A local average in the hard-core lattice gas on the square-kagome lattice

The infinite square-kagome lattice has sites A to F in each cell (x,y). The bonds are A–B, A–C, A–D, A–F(0,−1), B–C(1,0), B–E, B–F(0,−1), C–D, C–E(−1,0), D–E, D–F, E–F and their translates, where a bare letter means cell 0. Each site holds n = 0 or 1 particles. The Boltzmann weight has a factor (1 − nᵢnⱼ) for each bond and (1/2)^nᵢ for each site. Bound ⟨nᵢ⟩ on site A, averaged over the lattice's symmetries, in any periodic Gibbs state.

Bounds are rounded outwards (lower ones down, upper ones up), and the gaps between them come from the printed numbers.

Averaging over lattice symmetries keeps a state Gibbs. In a Gibbs state any finite set of free sites has Boltzmann probabilities given its boundary (the Dobrushin–Lanford–Ruelle equations), but the boundary's distribution is unknown. So any quantity's average lies between its least and greatest conditional mean, and terms that average to zero by symmetry may be added to it first. The tables give these conditional means, with one boundary state for each distinct row of means, and in each ⟨X⟩ is the wanted average. Boundary states that break an exclusion, or leave the free sites no allowed state, cannot occur and are left out.

Let site 0 = A be free, with the boundary 1 = B, 2 = C, 3 = D, 4 = F(0,−1). Take X = n₀ and Y = (n₁ + n₃)/2. By symmetry ⟨X⟩ = ⟨Y⟩.
boundary | odds 0:1 | X | Y | X − (X − Y) | X − (1/4)(X − Y)
0000 | 2:1 | 1/3 | 0 | 0 | 1/4
0001 | 1:0 | 0 | 0 | 0 | 0
0010 | 1:0 | 0 | 1/2 | 0.500 | 0.125
1010 | 1:0 | 0 | 1 | 1.000 | 1/4
X − (X − Y) is least at 0000 and 0001, so ⟨X⟩ ≥ 0. X − (1/4)(X − Y) is greatest at 0000 and 1010, so ⟨X⟩ ≤ 1/4.

Let sites 0 = A and 1 = B be free, with the boundary 2 = C, 3 = D, 4 = F(0,−1), 5 = C(1,0), 6 = E. Take X = (n₀ + n₁)/2 and Y = (n₃ + n₆)/2. By symmetry ⟨X⟩ = ⟨Y⟩.
boundary | odds 00:01:10 | X | Y | X − (X − Y) | X − (1/7)(X − Y)
00000 | 2:1:1 | 1/4 | 0 | 0 | 3/14
00001 | 2:0:1 | 1/6 | 1/2 | 0.500 | 3/14
00010 | 2:0:1 | 1/6 | 0 | 0 | 0.143
00100 | 1:0:0 | 0 | 0 | 0 | 0
00101 | 1:0:0 | 0 | 1/2 | 0.500 | 0.071
X − (X − Y) is least at 00000, 00010 and 00100, so ⟨X⟩ ≥ 0. X − (1/7)(X − Y) is greatest at 00000 and 00001, so ⟨X⟩ ≤ 3/14.

Using every such identity gives a linear program for the boundary states' probabilities. Each row below adds one set of free sites, which replaces any that it contains. Gaps are relative to |⟨nᵢ⟩|, which is 0.161 at the last row's midpoint.
region added | unknowns | ⟨nᵢ⟩ ≥ | ⟨nᵢ⟩ ≤ | gap | time
each single site | 10 | 0.090 | 0.250 | 99.4% | <0.01 s
A, B | 14 | 0.099 | 0.201 | 63% | <0.01 s
A, C | 28 | 0.155 | 0.167 | 7.5% | 0.01 s
A, B, D | 31 | 0.1551 | 0.1635 | 5.2% | 0.01 s
B(−1,0), A, C | 34 | 0.1569 | 0.1635 | 4.1% | <0.01 s
A, B, D, E | 27 | 0.1569 | 0.1635 | 4.1% | <0.01 s
A, B, C, D, E | 35 | 0.1599 | 0.1628 | 1.8% | 0.01 s
A, B, D, E, A(1,0), C(1,0) | 48 | 0.16096 | 0.16191 | 0.59% | 0.01 s
A, B, D, E, A(1,0), C(1,0), D(1,0) | 36 | 0.16105 | 0.16182 | 0.48% | 0.01 s
A, B, D, E, A(1,0), B(1,0), C(1,0), D(1,0) | 80 | 0.16108 | 0.16182 | 0.46% | 0.03 s

In row 10, the range is [0.0000, 0.2858] from one region and its own symmetries alone, [0.1558, 0.1626] with identities between single sites and [0.1610, 0.1619] with those between pairs. With the weight (1/2)^(nᵢ) changed to w^(nᵢ), row 10 gives [0.1050, 0.1052] at w = 1/5, [0.1359, 0.1364] at w = 1/3, [0.1786, 0.1797] at w = 2/3 and [0.1894, 0.1908] at w = 4/5.